Classical spins with off-diagonal and Dzyaloshinskii–Moriya terms on the checkerboard lattice, with J₁, Γ₁, D₁ and J₂

The infinite checkerboard lattice consists of the integer points (x, y) with x + y odd, with metric R² = x² + y². Only symmetries that also keep the grid of points with x and y both even count. Each site has a classical unit vector S in three dimensions, and each pair of class 1 has the energy J₁ S·S′ − Γ₁ n_αn_β(S_αS′_β + S_βS′_α) + D₁ n·(S×S′) and each pair of class 2 has the energy J₂ S·S′. For the separation (x, y) from S to S′, n is the shortest integer vector along (x, y, 0), and α, β are the axes on which n is not zero.

class | R² | example | pairs per site
1 | 2 | (1,0) to (0,1) | 2
2 | 4 | (−1,0) to (1,0) | 1

Bound the ground-state energy per site, E₀, for (J₁, Γ₁, D₁, J₂) = (2, −5, −1, −2), (6, 6, 3, −1), (−2, 5, −3, −2) and (−5, −6, −4, −3).

Decimal bounds, including those on singular values, are rounded outwards (lower ones down, upper ones up). Gaps come from the printed bounds.

The Luttinger–Tisza method relaxes |S| = 1 on every site to ⟨|S|²⟩ = 1 on average. The energy is then a quadratic form in Fourier modes, so E₀ ≥ min λ(k), where λ is the lowest eigenvalue of Λ = ½ Σ M e^(ik·r), summed over the separations r from one sublattice to another, with M the matrix of a bond S·MS′. Here k·r = ux + vy, and the sublattices are those of (0,1) and (1,0). The nonzero upper entries are
Λ(1x,1x) = Λ(1y,1y) = Λ(1z,1z) = J₂ cos 2v
Λ(1x,2x) = Λ(1y,2y) = Λ(1z,2z) = 2J₁ cos u cos v
Λ(1x,2y) = Λ(1y,2x) = 2Γ₁ sin u sin v
Λ(1x,2z) = −2D₁ i cos u sin v
Λ(1y,2z) = 2D₁ i sin u cos v
Λ(1z,2x) = 2D₁ i cos u sin v
Λ(1z,2y) = −2D₁ i sin u cos v
Λ(2x,2x) = Λ(2y,2y) = Λ(2z,2z) = J₂ cos 2u

Symmetric points of the zone, with some exact eigenvalues, are:
k₁ = (0°, 0°): J₂ − 2J₁ (×3), 2J₁ + J₂ (×3)
k₂ = (90°, 0°): −J₂, J₂, and four more
k₃ = (90°, 90°): −2Γ₁ − J₂ (×2), −J₂ (×2), 2Γ₁ − J₂ (×2)

For (2, −5, −1, −2), the largest singular value of M is 7 in class 1 and 2 in class 2, so term by term E₀ ≥ −2·7 − 2 = −16.
In floating point, λ = −6, −2.8284, −8 at the symmetric points. The least found is −8, at k₃. A grid of N steps along each reciprocal period misses at most B(2π/N)²/8, where B sums bounds on Λ's second derivatives in those phases. With B = 12, the grids N = 8, 64, 8192 (refined only where needed, in interval arithmetic) each have the least λ = −8, and so prove E₀ ≥ −8.93, −8.015, −8.0001, in 0.2 s.
Coplanar spins with periods (2,2), (2,−2), pointing along [0,1,0] at (1,0); [1,0,0] at (0,1); [0,−1,0] at (3,0); [−1,0,0] at (2,1), have energies per site, coupling by coupling, of (0, −10, 0, 2) and E = −8. So −8.0001 ≤ E₀ ≤ −8. Relative to the size of the upper bound, the gaps were 100% (terms) and 0.0013% (Luttinger–Tisza, all from the grid and rounding).

For (6, 6, 3, −1), the largest singular value of M is at most 12.950 in class 1 and 1 in class 2, so term by term E₀ ≥ −2·12.950 − 1 ≥ −26.90.
Here λ = −13, −6.0828, −11 at the symmetric points. The least found is −14.2392, at k = (23.5°, 0°). With B = 17, the grids N = 8, 64, 8192 have the least λ = −14.2370, −14.2370, −14.23916, and so prove E₀ ≥ −15.6, −14.258, −14.2392, in 0.1 s.
Coplanar spins at azimuth k·r + φ on the site at r (one φ for each sublattice), with k = (23.4°, 0°), φ = (0°, 180°), all at polar angle 90° (as whenever none is given), turning right-handedly about (1,0,0) and averaged over a common phase, have energies (−11.01306, 0, −2.38289, −0.84227) and E ≤ −14.2382. So −14.2392 ≤ E₀ ≤ −14.2382. The gaps were 89% (terms) and 0.0070% (Luttinger–Tisza).

For (−2, 5, −3, −2), the largest singular value of M is 7 in class 1 and 2 in class 2, so term by term E₀ ≥ −2·7 − 2 = −16.
Here λ = −6, −6.3246, −8 at the symmetric points. The least found is −9.4340, at k = (42.6°, 42.6°). With B = 14, the grids N = 8, 64, 8192 have the least λ = −9.4244, −9.4337, −9.4340, and so prove E₀ ≥ −10.6, −9.451, −9.4341, in 0.1 s. The eigenvector there is elliptical, with axis ratio 0.60 on the first sublattice.
Coplanar spins, optimized in the 8-site cell with periods (2,2), (4,−4) (directions not listed), have energies (−2, −3.7699, −3.6545, 0) and E ≤ −9.4244. So −9.4341 ≤ E₀ ≤ −9.4244. The gaps were 70% (terms) and 0.10% (Luttinger–Tisza).

For (−5, −6, −4, −3), the largest singular value of M is at most 12.798 in class 1 and 3 in class 2, so term by term E₀ ≥ −2·12.798 − 3 ≥ −28.60.
Here λ = −13, −8.5440, −9 at the symmetric points. The least found is −14.9414, at k = (28°, 0°). With B = 21, the grids N = 8, 64, 8192 have the least λ = −14.8688, −14.9414, −14.941398, and so prove E₀ ≥ −16.5, −14.967, −14.9414, in 0.1 s. The eigenvector there would need |S|² = (1.05, 0.95) on the sublattices.
Coplanar spins with k = (0°, 27.6°), φ = (0°, 0°), turning right-handedly about (0,1,0) and averaged over a common phase, have energies (−8.86204, 0, −3.70637, −2.35607) and E ≤ −14.9244. So −14.9414 ≤ E₀ ≤ −14.9244. The gaps were 92% (terms) and 0.11% (Luttinger–Tisza).